Moment hierarchy for the mixed-spin (1, 3/2) Heisenberg model on a bond-depleted square lattice, J = (1, 1, 0.8)

Spins 1 (A sites) and 3/2 (B sites) sit on an infinite square lattice with 1/6 of its bonds removed. Its 2D cell has three sites (A1, A2, B), and A1(1,0) is A1 shifted by (1,0) cells. Each cell's five bonds form three symmetry classes:
class 1, J₁ = 1: A1–A1(1,0), A2–A2(1,0) (making chains)
class 2, J₂ = 1: A1–A2(0,1) (making dimers)
class 3, J₃ = 0.8: A1–B, A2–B (making three-site paths)
H = Σ J Sᵢ·Sⱼ counts each bond once, with ħ = 1. Bound the ground-state energy per site, e.

Bounds and proved ranges are rounded outwards (lower ends down, upper ends up). Gaps and percentages come from the printed numbers.

Let c₁, c₂, c₃ be the means of ⟨S·S⟩ over each class. Then e = (2/3)c₁ + (1/3)c₂ + (8/15)c₃. Squares give a first bound. Their four-spin terms cancel by S×S = iS, and an unbonded pair is given its extreme S·S.
Let S be A1's spin, and L₁ the sum over A1(1,0), A1(−1,0), L₂ the spin of A2(0,1) and L₃ the spin of B. For U = −4.1 S − 0.6 L₁ − 0.6 L₂ − L₃ + iS×(0.6 L₁ + 0.6 L₂ + L₃) and V = 4.1 + S·(0.6 L₁ + 0.6 L₂ + L₃),
  0 ≤ U†·U + V² = 50.43 + 13.68 S·L₁ + 13.68 S·L₂ + 21.6 S·L₃ + 1.08 L₁² + 2.16 L₁·L₂ + 3.6 L₁·L₃ + 1.08 L₂² + 3.6 L₂·L₃ + 3L₃².
On average S·L₁ = 2c₁, S·L₂ = c₂, S·L₃ = c₃, L₁² ≤ 6, L₁·L₂ ≤ 2, L₁·L₃ ≤ 3, L₂² = 2, L₂·L₃ ≤ 1.5 and L₃² = 3.75, so 27.36 c₁ + 13.68 c₂ + 21.6 c₃ ≥ −90.84.
Multiplying by 0.02437 gives e ≥ −2.21378 + R, with the remainder R = −0.0001 c₁ − 0.00005 c₂ + 0.00695 c₃ (rounded away from zero). Since c₁ ≤ 1, c₂ ≤ 1 and c₃ ≥ −5/2, R ≥ −0.01753. So e ≥ −2.2314.

Any state bounds e from above. These repeat a unit along the given cell vectors, perhaps with commuting or disjoint gates on top, so that interval arithmetic can evaluate them on the infinite lattice.
optimized unit | repeated by | e ≤
six unentangled spins | (2,0) (1,−1) | −1.8 + 10⁻⁶
six spins with 10 commuting gates exp(−iθSᶻSᶻ), one a bond, in local axes | (2,0) (1,−1) | −2.0443
two 9-site clusters | (5,−1) (1,1) | −1.9759
two 9-site clusters joined by two 3-site and six 2-site gates | (5,−1) (1,1) | −2.0628

The matrix ⟨P†Q⟩ over any list of operators is positive semidefinite in every state. A ground state averaged over symmetries keeps its energy, so entries can be equated under translations and 4 point operations, and many vanish or coincide by spin symmetries and time reversal. Optimizing over the remaining entries, or moments, is a semidefinite program, whose dual certificate is verified in interval arithmetic. Lists are centred on A1 and B, with 1 included, and reach is the sum of an operator's sites' distances from the centre, in bonds. For example, with A1, A1(1,0), A2(0,1) as sites 0 to 2, the matrix's real part, summed over components, includes
P \ Q | S₀ | S₁ | S₂ | iS₀×S₁ | iS₀×S₂
S₀ | 2 | c₁ | c₂ | −c₁ | −c₂
S₁ | c₁ | 2 | ⟨S₁·S₂⟩ | c₁ | 0
S₂ | c₂ | ⟨S₁·S₂⟩ | 2 | 0 | c₂
iS₀×S₁ | −c₁ | c₁ | 0 | 4 − c₁ − ⟨(S₀·S₁)²⟩ | 2⟨S₁·S₂⟩ − Re⟨(S₀·S₁)(S₀·S₂)⟩
iS₀×S₂ | −c₂ | 0 | c₂ | 2⟨S₁·S₂⟩ − Re⟨(S₀·S₁)(S₀·S₂)⟩ | 4 − c₂ − ⟨(S₀·S₂)²⟩

rung | operators added (how many at each centre) | moments | e ≥ | relative gap to −2.0628 | uncertified c₁, c₂, c₃ | seconds
1 | Sᵢ to reach 1 (5+3) | 8 | −3.4606 | 68% | −2.00, −2.00, −2.74 | <0.1
2 | Sᵢ to reach 4 (41+37) | 86 | −3.4606 | 68% | −2.00, −2.00, −2.74 | <0.1
3 | Sᵢ·Sⱼ on bonds to reach 5 (30+26) | 175 | −3.4606 | 68% | −2.00, −2.00, −2.74 | <0.1
4 | Sᵢ×Sⱼ on bonds to reach 5 (30+26) | 334 | −2.1647 | 4.9% | −1.15, −1.16, −1.90 | 0.1
5 | rank-2 SᵢSⱼ on bonds to reach 5 (30+26) | 334 | −2.1647 | 4.9% | −1.15, −1.16, −1.90 | 0.2
6 | products of spins two steps apart to reach 2 (42+21) | 733 | −2.1293 | 3.2% | −1.12, −1.13, −1.89 | 0.5
7 | three-spin products to reach 3 (64+28) | 1357 | −2.1218 | 2.9% | −1.12, −1.13, −1.87 | 1
8 | Sᵢ to reach 8 (145+141); Sᵢ×Sⱼ on bonds to reach 9 (84+78); products of spins two steps apart to reach 4 (129+87); three-spin products to reach 4 (72+28) | 4334 | −2.1109 | 2.3% | −1.11, −1.13, −1.86 | 51
Rank 2 is the symmetric traceless part of the tensor product, and pairs two steps apart get all three products. Three-spin products live on connected triples, as Sᵢ(Sⱼ·Sₖ) and Sᵢ·(Sⱼ×Sₖ). The levels of a bond require c₃ ≥ −2.5, but rungs 1, 2 and 3 have −2.74, −2.74 and −2.74. Rung 4 has −1.90.

Starting from rung 7's −2.1218, each group of operators is either dropped or extended by one shell, and the extensions' gains were used to choose rung 8:
operators | e ≥ if dropped | next reach (how many) | moments | e ≥ if extended
Sᵢ | −2.1680 | 5 (61+57) | 1633 | −2.1182
Sᵢ·Sⱼ on bonds | −2.1254 | 7 (54+48) | 1513 | −2.1218
Sᵢ×Sⱼ on bonds | −2.1566 | 7 (54+48) | 1667 | −2.1176
rank-2 SᵢSⱼ on bonds | −2.1218 | 7 (54+48) | 1823 | −2.1218
products of spins two steps apart | −2.1313 | 4 (129+87) | 2085 | −2.1188
three-spin products | −2.1293 | 4 (72+28) | 1440 | −2.1217
Dropping Sᵢ costs most, 0.0462 or 78% of that rung's gap. Of the extensions that were run, that of Sᵢ×Sⱼ on bonds gains most, 0.0042 or 7.1% of that rung's gap.

Rung 8 raises the −2.2314 worked out above to −2.1109, with a separate certificate that isn't printed. So −2.1109 ≤ e ≤ −2.0628, which is 0.2628 to 0.3109 below the unentangled state's −1.8. Quantum Monte Carlo on 900 sites at temperature 1/20 gives an uncertified −2.0906 ± 0.0004, 42% of the way from the lower bound to the upper. Minimizing and maximizing a mean under rung 7 and e ≤ −2.0628 bounds it too.
symmetry-averaged mean | rung 8, uncertified | best trial state | proved range
c₁ | −1.113 | −1.065 | −1.275 to −0.876
c₂ | −1.128 | −1.126 | −1.420 to −0.753
c₃ | −1.861 | −1.832 | −2.086 to −1.578
S·S on A1–B(1,0) (2 steps) | 1.349 | not run | 1.027 to 1.478
S·S on A1–A2(1,1) (2 steps) | 0.876 | not run | 0.615 to 0.983
S·S on A1–A2(1,0) (3 steps) | −0.819 | not run | −1.101 to −0.396
S·S on A1–B(2,0) (3 steps) | −1.277 | not run | not run
S·S on A1–A2(2,0) (4 steps) | 0.788 | not run | not run

At other values of J₂, rung 7 and a state with commuting gates, its repeating unit and angles chosen afresh for each row, give these bounds, beside the rung's uncertified means:
J₂ | e ≥ | e ≤ | relative gap | c₁ | c₂ | c₃ | S·S on A1–B(1,0)
0.25 | −1.8749 | −1.7942 | 4.5% | −1.15 | −0.79 | −1.95 | 1.34
0.5 | −1.9477 | −1.8718 | 4.1% | −1.15 | −0.94 | −1.92 | 1.35
0.75 | −2.0308 | −1.9554 | 3.9% | −1.13 | −1.05 | −1.90 | 1.36
1.25 | −2.2191 | −2.1380 | 3.8% | −1.10 | −1.20 | −1.85 | 1.36
1.5 | −2.3217 | −2.2360 | 3.8% | −1.08 | −1.26 | −1.82 | 1.35
2 | −2.5401 | −2.4430 | 4.0% | −1.04 | −1.36 | −1.77 | 1.34